The hyperfine ground state of a quantum dot with 74 nuclei

A spin 1/2, S₁, has H = Σ A S₁·I (model values, MHz) with 12 × ⁷¹Ga (I = 3/2, A = 12), 12 × ¹¹⁵In (I = 9/2, A = 10) and 50 × ¹¹⁵In (I = 9/2, A = 5). Bound the lowest energy E₀.

Bounds are rounded outwards (lower ones down, upper ones up), term by term in the sums for δ. Errors come from the printed bounds.

E₀ is at least the sum of the minima of H's parts, and for spins a ≤ b a dot product lies between −a(b+1) and ab. Nucleus by nucleus, E₀ ≥ −12×12×(1/2)×(3/2 + 1) − 12×10×(1/2)×(9/2 + 1) − 50×5×(1/2)×(9/2 + 1) = −1197.5.

Call the groups' total spins S₂ to S₄. A star of bonds has no sign problem, so by Perron–Frobenius the ground state has each at its largest size, K = 12×3/2 = 18 for S₂, 12×9/2 = 54 for S₃ and 50×9/2 = 225 for S₄. Lieb–Mattis gives its total spin, S = |18 + 54 + 225 − 1/2| = 593/2. The collinear state gives E₀ ≤ −(1/2)×(12×18 + 10×54 + 5×225) = −940.5, and group by group E₀ ≥ −12×(1/2)×(18 + 1) − 10×(1/2)×(54 + 1) − 5×(1/2)×(225 + 1) = −954.

Slice the couplings into nested layers, each with one coupling to a sum of spins S(…):
  2 S₁·S₂ ≥ −2×(1/2)×(18 + 1) = −19
  5 S₁·S(2,3) ≥ −5×(1/2)×(72 + 1) = −182.5
  5 S₁·S(2,3,4) ≥ −5×(1/2)×(297 + 1) = −745
So E₀ ≥ −946.5.

For spin 1/2 and A > 0 the ground state has every group up and the central spin down, mixed with single flip-flops. Its energy is −ΣAK/2 − δ, where the secular equation reads δ = Σ A²K/(2ΣAK + 2δ − A). Here 2ΣAK = 3762 and A²K = 12²×18 = 2592, 10²×54 = 5400, 5²×225 = 5625. The right side falls with δ, so upper and lower bounds alternate, starting from half the largest A:
  δ ≤ 6 gives δ ≥ 2592/3762 + 5400/3764 + 5625/3769 ≥ 0.688 + 1.434 + 1.492 = 3.614
  δ ≥ 3.614 gives δ ≤ 2592/3757.228 + 5400/3759.228 + 5625/3764.228 ≤ 0.69 + 1.437 + 1.495 = 3.622
So E₀ ≥ −(3762/4 + 3.622) = −944.122, and E₀ ≤ −944.114.

From above, couple spins of sizes a and b to c (a ⊗ b → c), step by step. In a coupled state Sᵢ acts as gᵢS(X) (projection theorem), with g = 1 at first. Joining X to Y adds the energy G times the product S(X)·S(Y), where G = Σ A gᵢgⱼ over the bonds between them:
  Align S(2,3,4) to 297: g = 2/33 for spin 18, 2/11 for spin 54 and 25/33 for spin 225.
  S₁ with S(2,3,4), 1/2 ⊗ 297 → 593/2: product (88208.75 − 0.75 − 88506)/2 = −149, G = 12×(2/33) + 10×(2/11) + 5×(25/33) = 19/3, energy −2831/3.
So E₀ ≤ −2831/3, with S = 593/2.

Diagonalizing 4 states certifies −944.1207 ≤ E₀ ≤ −944.1206 MHz. Measured from the upper end, and relative to the 3.6206 that it gains below the collinear state, the errors are 6998% for nuclei, 273% for groups, 66% for layers, 0.039% for δ's lower bound on E₀ and 13% for the coupled state. At total Sᶻ = 593/2, ⟨Sᶻ⟩ ≈ −0.498 for S₁, 18.000 for S₂, 53.999 for S₃ and 224.999 for S₄.